Ising model on the simple cubic lattice, with J₁, J₃, J₄, J₅, J₆ and h

The infinite simple cubic lattice consists of the integer points (x, y, z), with metric R² = x² + y² + z². Each site has a spin σ = ±1, and H = Σ J σᵢσⱼ − Σ h σᵢ, counting each pair once, with couplings labelled by symmetry class.

class | R² | example | pairs per site
1 | 1 | (0,0,0) to (1,0,0) | 3
3 | 3 | (0,0,0) to (1,1,1) | 4
4 | 4 | (0,0,0) to (2,0,0) | 3
5 | 5 | (0,0,0) to (2,1,0) | 12
6 | 6 | (0,0,0) to (2,1,1) | 12

Bound the ground-state energy per site, E₀, for (J₁, J₃, J₄, J₅, J₆, h) = (10, 6, 1, 1, 2, 100), (6, 1, −1, 1, 1, 46), (6, 2, −1, 4, 3, 105), (4, −1, −2, −1, 1, 9) and (3, −1, 3, 1, 3, 123).

With spatial averages M = ⟨σ⟩ and C = ⟨σᵢσⱼ⟩, the energy per site is E = 3J₁C₁ + 4J₃C₃ + 3J₄C₄ + 12J₅C₅ + 12J₆C₆ − hM. An inequality that holds in every state of a small cluster can be averaged over all the cluster's symmetry images. That makes it a linear constraint on these moments in any configuration, periodic or not. Below, a, b, c, … are the values on a cluster's sites, in order, and brackets give the classes of their pairs. Each step adds a constraint that the last optimum violates, and minimizes E again. The steps were picked from a wider search, with the final certificate known.

For (10, 6, 1, 1, 2, 100), E = −100M + 30C₁ + 24C₃ + 3C₄ + 12C₅ + 24C₆. Term by term, E ≥ −193 at the moments (M, C₁, C₃, C₄, C₅, C₆) = (1, −1, −1, −1, −1, −1).
On the pair a (0,0,0), b (1,0,0) [in class 1], L₁ = ⟨(1−a)(1−b)⟩ = 1 − 2M + C₁ ≥ 0. It was −2 at the last optimum; now linear programming gives E ≥ −133 at (1, 1, −1, −1, −1, −1).
On (0,0,0), (1,1,1) [in class 3], L₂ = ⟨(1−a)(1−b)⟩ = 1 − 2M + C₃ ≥ 0. It was −2; now E ≥ −93 at (0, −1, −1, −1, −1, −1).
On the rectangle a (0,0,0), b (2,1,0), c (0,0,1), d (2,1,1) [ac, bd in class 1; ab, cd in 5; ad, bc in 6], ⟨(a+b+c+d−1)²⟩ = 5 − 8M + 4C₁ + 4C₅ + 4C₆ ≥ 1, as the sum is odd, so L₃ = 1 − 2M + C₁ + C₅ + C₆ ≥ 0. It was −2; now E ≥ −69 at (0, −1, −1, −1, 1, −1).
On a (1,1,−1), b (0,−1,0), c (0,0,0), d (2,0,0), e (2,0,1), add these lines, whose means follow the arrows:
  −2(a + b + c + d + e) → −10M
  bc + de → 2C₁
  ac + ad → 2C₃
  cd → C₄
  bd + ce → 2C₅
  ab + ae + be → 3C₆
Over 2⁵ states the least sum is −4, so L₄ = 4 − 10M + 2C₁ + 2C₃ + C₄ + 2C₅ + 3C₆ ≥ 0. It was −2; now E ≥ −63 at (0, −1, −1, 1, 1, −1).
On (1,0,0), (2,1,0), (0,0,1) [ab, ac in a further class 2, with R² = 2; bc in 6], (b+c−a)² ≥ 1 gives 1 + C₆ − 2C₂ ≥ 0. On the parallelogram a (−1,0,0), b (0,0,0), c (0,1,1), d (1,1,1) [ab, cd in 1; bc in 2; ac, bd in 3; ad in 6], ⟨(a+b+c+d−1)²⟩ = 5 − 8M + 4C₁ + 4C₃ + 2C₆ + 2C₂ ≥ 1, so 2 − 4M + 2C₁ + 2C₃ + C₆ + C₂ ≥ 0. Adding these two with weights 1 and 2 cancels C₂ and leaves L₅ = 5 − 8M + 4C₁ + 4C₃ + 3C₆ ≥ 0. It was −6; now E ≥ −345/7 at (3/7, −1/7, −1/7, 1, 1/7, −1/7).
On (0,0,0), (2,0,0), (0,1,1) [ac in 2; ab in 4; bc in 6], (b+c−a)² ≥ 1 gives 1 − C₄ + C₆ − C₂ ≥ 0. On the parallelogram a (−1,0,0), b (0,0,0), c (0,1,1), d (1,1,1) [ab, cd in 1; bc in 2; ac, bd in 3; ad in 6], ⟨(a+b+c+d−1)²⟩ = 5 − 8M + 4C₁ + 4C₃ + 2C₆ + 2C₂ ≥ 1, so 2 − 4M + 2C₁ + 2C₃ + C₆ + C₂ ≥ 0. Adding these two cancels C₂ and leaves L₆ = 3 − 4M + 2C₁ + 2C₃ − C₄ + 2C₆ ≥ 0. It was −4/7; now E ≥ −145/3 at (1/3, −1/3, −1/3, 5/9, −1/9, 1/9).
The certificate is E + 145/3 = (28/3)L₁ + 6L₂ + (8/3)L₃ + (14/3)L₄ + (4/3)L₅ + (5/3)L₆, in which no term is negative. From above, a search of periodic cells suggests σ = −1 only where 3x + 3y + 2z ≡ 0, 1 mod 6 (6-site cell). Per cell 12 of 18, 16 of 24, 4 of 18, 40 of 72 and 32 of 72 pairs are antiparallel, which matches the optimum, so E₀ = −145/3.
Relative to the ordering energy (a uniformly random configuration’s energy minus this one’s), 145/3, the gap went 299%, 175%, 92%, 43%, 30%, 2.0%, 0, and dropping one constraint reopens it to 39% (L₁), 14% (L₂), 2.6% (L₃), 30% (L₄), 5.5% (L₅) or 2.0% (L₆). The simpler choice of σ = −1 only where x + y − z ≡ 0, 2 mod 5 (5-site cell) has moments (1/5, −3/5, −2/5, 1/5, −1/5, 1/5), so the certificate's nonzero terms are L₂ = 1/5, L₄ = 2/5 and L₆ = 2/5, and it lies 6·(1/5) + (14/3)·(2/5) + (5/3)·(2/5) = 56/15 above the lower bound.

For (6, 1, −1, 1, 1, 46), E = −46M + 18C₁ + 4C₃ − 3C₄ + 12C₅ + 12C₆. With L₁ to L₆, E ≥ −27 at (1, 1, 1, 1, −1, 1).
On (0,0,0), (2,1,0) [in class 5], L₇ = ⟨(1−a)(1−b)⟩ = 1 − 2M + C₅ ≥ 0. It was −2; now E ≥ −26 at (1/2, 0, 0, 1, 0, 0).
On a (0,0,0), b (1,2,0), c (2,0,1), d (2,1,1), e (0,1,2), add:
  −2(a + b + c + d + e) → −10M
  cd → C₁
  bd → C₃
  ab + ac + ae + de → 4C₅
  ad + bc + be + ce → 4C₆
Over 2⁵ states the least sum is −4, so L₈ = 4 − 10M + C₁ + C₃ + 4C₅ + 4C₆ ≥ 0. It was −1; now E ≥ −77/3 at (1/3, −1/3, −1/3, 1, −1/3, 1/3).
On a (1,1,−1), b (0,0,0), c (2,0,0), d (0,1,0), e (1,2,0), f (2,0,1), g (0,1,1), k (1,2,1), add:
  −2(a + c + d + e + f + g + k) → −14M
  cf + dg + ek → 3C₁
  ac + dk + eg → 3C₃
  −4bc → −4C₄
  ag + ak + cd + ce + fg + fk → 6C₅
  5cg + af + ck + df + ef → 9C₆
  ad + ae + de + gk − 4bg → 0, in class 2
Over 2⁸ states the least sum is −9, so L₉ = 9 − 14M + 3C₁ + 3C₃ − 4C₄ + 6C₅ + 9C₆ ≥ 0. It was −2/3; now E ≥ −51/2 at (1/4, −1/2, −1/2, 1, −1/2, 1/2).
The certificate is E + 51/2 = (15/2)L₁ + (13/4)L₂ + (39/4)L₃ + (3/4)L₇ + (1/4)L₉ + 2(1 − C₄). Take σ = −1 only at (0,0,0), (1,1,0), (1,0,1), with periods (2,0,0), (0,2,0), (0,0,2) (8-site cell). Per cell 18 of 24, 24 of 32, 0 of 24, 72 of 96 and 24 of 96 pairs are antiparallel, which matches the optimum, so E₀ = −51/2.
Relative to the ordering energy, 51/2, the gap went 5.9%, 2.0%, 0.65%, 0, and dropping one constraint reopens it to 53% (L₁), 13% (L₃), 0.65% (L₇) or 0.65% (L₉). Dropping just L₂ costs nothing. As C₆ = 1/2 + (1/2)L₁ − (3/4)L₂ − (5/4)L₃ − (1/4)L₇ + (1/4)L₉ − (1 − C₄), any configuration within ε of E₀ has 1/2 − (1/2)ε ≤ C₆ ≤ 1/2 + ε.

For (6, 2, −1, 4, 3, 105), E = −105M + 18C₁ + 8C₃ − 3C₄ + 48C₅ + 36C₆. With L₁ to L₉, E ≥ −103/2 at (0, −1/3, −1, 1/2, −1, 1/3).
On the tetrahedron a (0,−1,0), b (2,0,0), c (2,0,1), d (0,1,1) [bc in 1; ab, ad, cd in 5; ac, bd in 6], ⟨(a+b+c+d−1)²⟩ = 5 − 8M + 2C₁ + 6C₅ + 4C₆ ≥ 1, so L₁₀ = 2 − 4M + C₁ + 3C₅ + 2C₆ ≥ 0. It was −2/3; now E ≥ −301/6 at (1/3, −1/3, −1/3, 5/6, −1/3, 1/3).
On the sites of L₉, add:
  −b − 2g − 3(a + d + e + f + k) − 4c → −22M
  2(cf + ek) + bd + dg → 6C₁
  2ac + dk → 3C₃
  −3bc → −3C₄
  ag + ak + be + cd + ce + fg + fk → 7C₅
  4cg + af + bk + ck + df + ef → 9C₆
  ad + ae + de − 3bg → 0, in class 2
Over 2⁸ states the least sum is −12, so L₁₁ = 12 − 22M + 6C₁ + 3C₃ − 3C₄ + 7C₅ + 9C₆ ≥ 0. It was −1/6; now E ≥ −50 at (1/3, −1/3, −1/3, 7/9, −1/3, 1/3).
The certificate is E + 50 = (3/2)L₂ + 4L₃ + (19/2)L₇ + (7/2)L₈ + (9/2)L₁₀ + L₁₁. Take σ = −1 only where 3x + 3y + z ≡ 0, 2 mod 6 (6-site cell). Per cell 12 of 18, 16 of 24, 2 of 18, 48 of 72 and 24 of 72 pairs are antiparallel, which matches the optimum, so E₀ = −50.
Relative to the ordering energy, 50, the gap went 3.0%, 0.33%, 0, and dropping one constraint reopens it to 0.46% (L₂), 7.2% (L₇), 9.7% (L₈), 3.0% (L₁₀) or 0.33% (L₁₁). Dropping just L₃ costs nothing. For general couplings the multipliers are (6J₁ + 32J₃ + 10J₄ + 24J₅ − 24J₆ − h)/6 on L₂, (12J₁ − 8J₃ + 17J₄ − 24J₅ − 12J₆ + h)/3 on L₃, (h − 8J₃ − 2J₄ − 24J₆)/2 on L₇, (8J₄ + 24J₆ + h − 6J₁ − 8J₃ − 24J₅)/6 on L₈, (8J₃ − 2J₄ + 24J₅ − h)/2 on L₁₀ and −J₄ on L₁₁. Varying h alone, the proof holds for 93 ≤ h ≤ 114.

For (4, −1, −2, −1, 1, 9), E = −9M + 12C₁ − 4C₃ − 6C₄ − 12C₅ + 12C₆. With L₁ to L₁₁, E ≥ −46 at (0, −1, 1, 1, 1, −1).
On a (0,0,−1), b (0,−1,0), c (0,0,0), d (1,0,0), e (2,0,0), f (1,1,0), g (1,0,1) [ac, bc, cd, de, df, dg in 1; ab, ad, bd, cf, cg, ef, eg, fg in 2; af, bg in 3; ce in 4; ae, ag, be, bf in 5], ⟨(d+e+f+g−a−b−c)²⟩ = 7 + 8C₁ − 4C₃ − 2C₄ − 8C₅ ≥ 1, so L₁₂ = 3 + 4C₁ − 2C₃ − C₄ − 4C₅ ≥ 0. It was −8; now E ≥ −190/7 at (4/7, 1, 1, 1, 1, −1).
On a (1,0,−1), b (0,1,−1), c (0,−1,0), d (2,0,0), e (0,1,0), f (2,2,0), g (2,0,1), k (0,1,1), add:
  c − (a + b + d + e + k) → −4M
  2dg + be + ek → 4C₁
  −(ac + ae) → −2C₃
  bk − ce − 2df → −2C₄
  3de − (bc + cd + ck) − 2(ag + ef + fg) → −6C₅
  2(af + eg) + ak + bd + dk → 7C₆
  ab − ad → 0, in class 2
Over 2⁸ states the least sum is −7, so L₁₃ = 7 − 4M + 4C₁ − 2C₃ − 2C₄ − 6C₅ + 7C₆ ≥ 0. It was −58/7; now E ≥ −581/33 at (−7/11, −1, −13/33, 1, −10/33, −29/33).
On a (2,1,−1), b (0,0,0), c (1,0,0), d (0,1,0), e (0,2,0), f (1,0,1), g (2,0,1), k (2,1,1), l (2,2,1), m (0,1,2), add:
  −(b + c + d + f + g + k) → −6M
  2(de + kl) + bc + bd + cf + fg + gk → 9C₁
  −(ck + df) → −2C₃
  −2(ak + dm) → −4C₄
  5dk + bg − 2(ad + al + ce + em + fl + km) → −6C₅
  2(af + cm + dl + ek) + bk + dg → 10C₆
  bf + cg − (cd + fk) → 0, in class 2
Over 2¹⁰ states the least sum is −11, so L₁₄ = 11 − 6M + 9C₁ − 2C₃ − 4C₄ − 6C₅ + 10C₆ ≥ 0. It was −48/11; now E ≥ −1463/87 at (11/29, −5/29, 5/87, 1, 26/87, −11/87).
On a (2,1,−1), b (0,0,0), c (1,0,0), d (0,1,0), e (1,2,0), f (2,0,1), g (2,1,1), k (1,2,1), l (0,1,2), add:
  a − (b + c + d + f + g) → −4M
  2fg + bc + bd + ek → 5C₁
  cg − (ac + dk + eg) → −2C₃
  −(ce + dl) − 2ag → −4C₄
  2dg − (be + bl + ck + fk + gl) − 2ad − 3af → −8C₅
  2df + ak + bg + el → 5C₆
  cd + cf − (de + gk) → 0, in class 2
Over 2⁹ states the least sum is −8, so L₁₅ = 8 − 4M + 5C₁ − 2C₃ − 4C₄ − 8C₅ + 5C₆ ≥ 0. It was −44/29; now E ≥ −1099/69 at (7/23, −9/23, 1/69, 7/23, 19/69, −19/69).
On the sites of L₁₄, add:
  −(a + b + g + m) − 2(c + f) → −8M
  2cf + bc + de + fg + kl → 6C₁
  ac + fm − (ck + df) → 0, in class 3
  −(ak + dm) → −2C₄
  2dk − (ad + al + ce + em + fl + km) → −4C₅
  2(af + cm) + ab + dl + ek + gm → 8C₆
  bf + cg − (cd + fk) → 0, in class 2
Over 2¹⁰ states the least sum is −8, so L₁₆ = 4 − 4M + 3C₁ − C₄ − 2C₅ + 4C₆ ≥ 0. It was −8/23; now E ≥ −779/49 at (13/49, −15/49, 17/49, 25/49, 1/7, −15/49).
The certificate is E + 779/49 = (36/49)L₃ + (127/294)L₁₂ + (58/147)L₁₃ + (45/98)L₁₄ + (5/7)L₁₅ + (25/294)L₁₆. Take σ = −1 only at (0,0,−1), (0,0,0), (1,1,0), (0,0,1), (1,0,2), (0,1,2), (1,0,3), (0,1,3), with periods (2,0,0), (0,2,0), (1,1,5) (20-site cell). Per cell 40 of 60, 32 of 80, 14 of 60, 112 of 240 and 160 of 240 pairs are antiparallel, and the moments are (1/5, −1/3, 1/5, 8/15, 1/15, −1/3), so −779/49 ≤ E₀ ≤ −73/5. The gap, (127/294)·(7/15) + (58/147)·(2/3) + (45/98)·(8/15) + (5/7)·(4/5) + (25/294)·(1/5) = 318/245, comes from L₁₂ = 7/15, L₁₃ = 2/3, L₁₄ = 8/15, L₁₅ = 4/5 and L₁₆ = 1/5. The search did not close it.
Relative to the ordering energy, 73/5, the gap went 215%, 86%, 21%, 15%, 9.1%, 8.9%, and dropping one constraint widens it to 9.7% (L₃), 18% (L₁₂), 15% (L₁₃), 18% (L₁₄), 14% (L₁₅) or 9.1% (L₁₆). The simpler choice of σ = −1 only at (0,0,0), with periods (1,1,1), (1,−1,1), (−1,1,1) (4-site cell) has moments (1/2, 0, 1, 1, 0, 0), so the certificate's nonzero terms are L₁₃ = 1, L₁₄ = 2 and L₁₆ = 1, and it lies (58/147)·1 + (45/98)·2 + (25/294)·1 = 137/98 above the lower bound.

For (3, −1, 3, 1, 3, 123), E = −123M + 9C₁ − 4C₃ + 9C₄ + 12C₅ + 36C₆. With L₁ to L₁₆, E ≥ −1369/13 at (1, 1, 1, −3/13, 1, 1/13).
On (0,0,0), (2,1,1) [in class 6], L₁₇ = ⟨(1−a)(1−b)⟩ = 1 − 2M + C₆ ≥ 0. It was −12/13; now E ≥ −79 at (1, 1, 1, −1, 1, 1).
On (0,0,0), (2,0,0) [in class 4], L₁₈ = ⟨(1−a)(1−b)⟩ = 1 − 2M + C₄ ≥ 0. It was −2; now E ≥ −131/2 at (1/2, 0, 1, 0, 0, 0).
On (0,0,0), (2,0,0), (1,1,1) [ac, bc in 3; ab in 4], (a+b−c)² ≥ 1 gives L₁₉ = 1 − 2C₃ + C₄ ≥ 0. It was −1; now E ≥ −569/9 at (5/9, 1/9, 5/9, 1/9, 1/9, 1/9).
On a (0,−1,0), b (0,0,0), c (2,0,0), d (0,1,0), e (2,0,1) [ab, bd, ce in 1; ad, bc in 4; ac, be, cd in 5; ae, de in 6], ⟨(a+b+c+d+e−2)²⟩ = 9 − 20M + 6C₁ + 4C₄ + 6C₅ + 4C₆ ≥ 1, so L₂₀ = 4 − 10M + 3C₁ + 2C₄ + 3C₅ + 2C₆ ≥ 0. It was −4/9; now E ≥ −63 at (3/5, 1/5, 3/5, 1/5, 1/5, 1/5).
On a cluster of 9 sites, optimized weights (not listed), checked on all 2⁹ states, give L₂₁ = 11 − 24M + 6C₁ − 2C₃ + 3C₄ + 6C₅ + 2C₆ ≥ 0. It was −6/5; now E ≥ −249/4 at (3/4, 1/2, 3/4, 1/2, 1/2, 1/2).
The certificate is E + 249/4 = (21/4)L₁ + (33/4)L₇ + (139/4)L₁₇ + (23/4)L₁₈ + (11/8)L₁₉ + (5/8)L₂₁. Take σ = −1 only at (0,0,0), (1,1,3), with periods (2,2,0), (2,0,2), (0,2,2) (16-site cell). Per cell 12 of 48, 8 of 64, 12 of 48, 48 of 192 and 48 of 192 pairs are antiparallel, which matches the optimum, so E₀ = −249/4.
Relative to the ordering energy, 249/4, the gap went 69%, 27%, 5.2%, 1.6%, 1.2%, 0, and dropping one constraint reopens it to 1.2% (L₁), 4.4% (L₇), 35% (L₁₇), 3.4% (L₁₈), 0.88% (L₁₉) or 1.2% (L₂₁). As M = 3/4 − (3/4)L₁ − (3/4)L₇ − (1/4)L₁₇ − (1/4)L₁₈ − (1/8)L₁₉ + (1/8)L₂₁, any configuration within ε of E₀ has 3/4 − (1/7)ε ≤ M ≤ 3/4 + (1/5)ε.

The searches whose results were kept took 6 s.